Casimir bounds for a Heisenberg magnet in a field on a bow tie

Site i has spin sᵢ and spin vector Sᵢ (ħ = 1). Enclose the lowest eigenvalue E₀ of
  (a) H = 2S₁·S₂ + S₁·S₃ + S₂·S₃ + S₃·S₄ + S₃·S₅ + 2S₄·S₅ − Σᵢ Sᵢᶻ, with all spins 1/2
  (b) H = 2S₁·S₂ + 2S₁·S₃ + S₂·S₃ + 2S₃·S₄ + S₃·S₅ + 2S₄·S₅ − 10Σᵢ Sᵢᶻ, with all spins 3/2

Bounds are rounded outwards (lower ones down, upper ones up). Percentages come from the rounded numbers as printed.

(a) Giving each term its own lowest eigenvalue, E₀ ≥ −17/2. Larger blocks can do better, and the addition of angular momenta solves some of them.

If the spins of two groups of sites add up to p ≥ q, the scalar product of their spin vectors is at least −q(p + 1). Two groups of sites whose spins add up to p and q have, at total spin S, a scalar product of at least [S(S+1) − p(p+1) − q(q+1)]/2. When a block's field μ equals one of its allowed values of S, S(S+1)/2 − μS is least there. Allowing single bonds to take shares of the field, write H as the sum of the left sides in
  S₁·S₂ ≥ −(1/2)·(3/2) = −3/4
  S₁·S₂ − (S₁ + S₂)ᶻ ≥ (2 − 2·(3/4))/2 − 1 = −3/4
  S₁·S₃ ≥ −3/4
  S₂·S₃ ≥ −3/4
  (1/2)S₃·S₄ ≥ −(1/2)·(1/2)·(3/2) = −3/8
  (1/2)[S₃·S₄ − (S₃ + S₄)ᶻ] ≥ (1/2)[(2 − 2·(3/4))/2 − 1] = −3/8
  (1/2)S₃·S₅ ≥ −3/8
  (1/2)[S₃·S₅ − (S₃ + S₅)ᶻ] ≥ −3/8
  (3/2)S₄·S₅ ≥ −(3/2)·(1/2)·(3/2) = −9/8
  (1/2)[S₄·S₅ − (S₄ + S₅)ᶻ] ≥ −3/8
The shared terms add up: 1 + 1 = 2 for S₁·S₂; 1/2 + 1/2 = 1 for S₃·S₄, S₃·S₅; −1/2 − 1/2 = −1 for S₃ᶻ, S₄ᶻ, S₅ᶻ; 3/2 + 1/2 = 2 for S₄·S₅. So E₀ ≥ −6.

Allowing stars (a site with some of its neighbours), write H as the sum of the left sides in
  (3/4)[S₁·S₂ − (S₁ + S₂)ᶻ] ≥ (3/4)[(2 − 2·(3/4))/2 − 1] = −9/16
  (1/4)[S₁·S₃ − (S₁ + S₃)ᶻ] ≥ (1/4)[(2 − 2·(3/4))/2 − 1] = −3/16
  (1/4)[S₂·S₃ − (S₂ + S₃)ᶻ] ≥ −3/16
  (1/4)[S₃·S₄ − (S₃ + S₄)ᶻ] ≥ −3/16
  (1/4)[S₃·S₅ − (S₃ + S₅)ᶻ] ≥ −3/16
  (3/4)[S₄·S₅ − (S₄ + S₅)ᶻ] ≥ −9/16
  (5/8)S₁·(S₂ + S₃) ≥ −(5/8)·(1/2)·2 = −5/8
  (5/8)S₂·(S₁ + S₃) ≥ −5/8
  (1/8)S₃·(S₁ + S₂ + S₄ + S₅) ≥ −(1/8)·(1/2)·3 = −3/16
  (5/8)S₄·(S₃ + S₅) ≥ −5/8
  (5/8)S₅·(S₃ + S₄) ≥ −5/8
Here 3/4 + 5/8 + 5/8 = 2 for S₁·S₂, S₄·S₅; −3/4 − 1/4 = −1 for S₁ᶻ, S₂ᶻ; 1/4 + 5/8 + 1/8 = 1 for S₁·S₃, S₂·S₃; −1/4 − 1/4 − 1/4 − 1/4 = −1 for S₃ᶻ; 1/4 + 1/8 + 5/8 = 1 for S₃·S₄, S₃·S₅; −1/4 − 3/4 = −1 for S₄ᶻ, S₅ᶻ. So E₀ ≥ −73/16 = −4.5625.

Over all pairs of a group with total spin S, Σ Sᵢ·Sⱼ = [S(S+1) − Σ sᵢ(sᵢ+1)]/2. Allowing fully connected groups, write H as the sum of the left sides in
  S₁·S₂ − (S₁ + S₂)ᶻ ≥ −3/4
  S₄·S₅ ≥ −3/4
  S₁·S₂ + S₁·S₃ + S₂·S₃ ≥ (3/4 − 3·(3/4))/2 = −3/4
  (1/3)[S₃·S₄ + S₃·S₅ + S₄·S₅] ≥ (1/3)(3/4 − 3·(3/4))/2 = −1/4
  (2/3)[S₃·S₄ + S₃·S₅ + S₄·S₅ − (3/2)(S₃ + S₄ + S₅)ᶻ] ≥ (2/3)[(15/4 − 3·(3/4))/2 − 9/4] = −1
Here 1 + 1 = 2 for S₁·S₂; 1 + 1/3 + 2/3 = 2 for S₄·S₅; 1/3 + 2/3 = 1 for S₃·S₄, S₃·S₅; −(2/3)·(3/2) = −1 for S₃ᶻ, S₄ᶻ, S₅ᶻ. So E₀ ≥ −7/2 = −3.5.

For an upper bound, take the state with
  the singlets S₁·S₂ = S₄·S₅ = −3/4
  S₃ᶻ = 1/2
A bond between separate factors of the state gives ⟨Sᵢᶻ⟩⟨Sⱼᶻ⟩. This gives ⟨H⟩ = 2·(−3/4) + 2·(−3/4) − 1/2 = −7/2 = −3.5. The bounds meet, so E₀ = −7/2 = −3.5.

(b) Term by term, E₀ ≥ −225/2.

Allowing single bonds to take shares of the field, write H as the sum of the left sides in
  (2/3)(−S₁·S₂) ≥ −3/2
  2(−S₅ᶻ) ≥ −3
  (8/3)[S₁·S₂ − 3(S₁ + S₂)ᶻ] ≥ (8/3)[(12 − 2·(15/4))/2 − 9] = −18
  2[S₁·S₃ − (S₁ + S₃)ᶻ] ≥ 2[(2 − 2·(15/4))/2 − 1] = −15/2
  S₂·S₃ − 2(S₂ + S₃)ᶻ ≥ (6 − 2·(15/4))/2 − 4 = −19/4
  2[S₃·S₄ − 2(S₃ + S₄)ᶻ] ≥ 2[(6 − 2·(15/4))/2 − 4] = −19/2
  S₃·S₅ − 2(S₃ + S₅)ᶻ ≥ −19/4
  2[S₄·S₅ − 3(S₄ + S₅)ᶻ] ≥ 2[(12 − 2·(15/4))/2 − 9] = −27/2
Here −2/3 + 8/3 = 2 for S₁·S₂; −2 − 1·2 − 2·3 = −10 for S₅ᶻ; −(8/3)·3 − 2 = −10 for S₁ᶻ; −(8/3)·3 − 1·2 = −10 for S₂ᶻ; −2 − 1·2 − 2·2 − 1·2 = −10 for S₃ᶻ; −2·2 − 2·3 = −10 for S₄ᶻ. So E₀ ≥ −125/2 = −62.5.

Allowing stars, write H as the sum of the left sides in
  (1/2)(−S₂ᶻ) ≥ −3/4
  (1/2)(−S₅ᶻ) ≥ −3/4
  2[S₁·S₂ − 3(S₁ + S₂)ᶻ] ≥ −27/2
  (3/10)[S₁·S₃ − (S₁ + S₃)ᶻ] ≥ (3/10)[(2 − 2·(15/4))/2 − 1] = −9/8
  (11/10)[S₁·S₃ − 2(S₁ + S₃)ᶻ] ≥ (11/10)[(6 − 2·(15/4))/2 − 4] = −209/40
  (3/10)[S₃·S₄ − (S₃ + S₄)ᶻ] ≥ −9/8
  (11/10)[S₃·S₄ − 2(S₃ + S₄)ᶻ] ≥ −209/40
  2[S₄·S₅ − 3(S₄ + S₅)ᶻ] ≥ −27/2
  (3/5)[S₃·(S₁ + S₄) − (5/2)(S₁ + S₃ + S₄)ᶻ] ≥ (3/5)[(35/4 − 15/4 − 12)/2 − 25/4] = −117/20
  S₃·(S₂ + S₅) − (7/2)(S₂ + S₃ + S₅)ᶻ ≥ (63/4 − 15/4 − 12)/2 − 49/4 = −49/4
Here −1/2 − 2·3 − 1·(7/2) = −10 for S₂ᶻ, S₅ᶻ; −2·3 − 3/10 − (11/10)·2 − (3/5)·(5/2) = −10 for S₁ᶻ; 3/10 + 11/10 + 3/5 = 2 for S₁·S₃, S₃·S₄; −3/10 − (11/10)·2 − 3/10 − (11/10)·2 − (3/5)·(5/2) − 1·(7/2) = −10 for S₃ᶻ; −3/10 − (11/10)·2 − 2·3 − (3/5)·(5/2) = −10 for S₄ᶻ. So E₀ ≥ −593/10 = −59.3.

Allowing fully connected groups, write H as the sum of the left sides in
  (79/26)(−S₂ᶻ) ≥ −237/52
  (79/26)(−S₅ᶻ) ≥ −237/52
  (14/13)[S₁·S₂ − 3(S₁ + S₂)ᶻ] ≥ (14/13)[(12 − 2·(15/4))/2 − 9] = −189/26
  (14/13)[S₄·S₅ − 3(S₄ + S₅)ᶻ] ≥ −189/26
  (6/13)[S₃·(S₁ + S₄) − (5/2)(S₁ + S₃ + S₄)ᶻ] ≥ (6/13)[(35/4 − 15/4 − 12)/2 − 25/4] = −9/2
  (7/13)[S₃·(S₁ + S₄) − (7/2)(S₁ + S₃ + S₄)ᶻ] ≥ (7/13)[(63/4 − 15/4 − 12)/2 − 49/4] = −343/52
  (1/13)[S₃·(S₁ + S₂ + S₄ + S₅) − (13/2)(S₁ + S₂ + S₃ + S₄ + S₅)ᶻ] ≥ (1/13)[(195/4 − 15/4 − 42)/2 − 169/4] = −163/52
  (12/13)[S₁·S₂ + S₁·S₃ + S₂·S₃ − (7/2)(S₁ + S₂ + S₃)ᶻ] ≥ (12/13)[(63/4 − 3·(15/4))/2 − 49/4] = −120/13
  (12/13)[S₃·S₄ + S₃·S₅ + S₄·S₅ − (7/2)(S₃ + S₄ + S₅)ᶻ] ≥ −120/13
Here −79/26 − (14/13)·3 − (1/13)·(13/2) − (12/13)·(7/2) = −10 for S₂ᶻ, S₅ᶻ; 14/13 + 12/13 = 2 for S₁·S₂, S₄·S₅; −(14/13)·3 − (6/13)·(5/2) − (7/13)·(7/2) − (1/13)·(13/2) − (12/13)·(7/2) = −10 for S₁ᶻ, S₄ᶻ; 6/13 + 7/13 + 1/13 + 12/13 = 2 for S₁·S₃, S₃·S₄; −(6/13)·(5/2) − (7/13)·(7/2) − (1/13)·(13/2) − (12/13)·(7/2) − (12/13)·(7/2) = −10 for S₃ᶻ; 1/13 + 12/13 = 1 for S₂·S₃, S₃·S₅. So E₀ ≥ −1465/26 ≥ −56.3462.

For an upper bound, take the state with
  S₃ and S₁ + S₄ (spin 3) coupled to spin 5/2 up, with scalar product −7/2 and ⟨S₁ᶻ⟩ = ⟨S₄ᶻ⟩ = 17/14, ⟨S₃ᶻ⟩ = 1/14
  S₂ᶻ = S₅ᶻ = 3/2
In a group of sites at its largest spin p, Sᵢ acts as sᵢ/p times the group's spin, and an inner bond gives sᵢsⱼ. The moments follow from a rule: if spins p and q are coupled to total spin S with Sᶻ = S, the first has the mean z component [S(S+1) + p(p+1) − q(q+1)]/(2S + 2). This gives ⟨H⟩ = 2·(17/14)·(3/2) + 2·(−7/4) + (3/2)·(1/14) + 2·(−7/4) + (1/14)·(3/2) + 2·(17/14)·(3/2) − 10·(11/2) = −109/2 = −54.5.

Hence −56.3462 ≤ E₀ ≤ −54.5, a gap of 3.4% of the trial energy's depth below the spectrum's mean (at 0). Numerically (uncertified) E₀ ≈ −54.5067, so the lower bound has over 99% of the slack.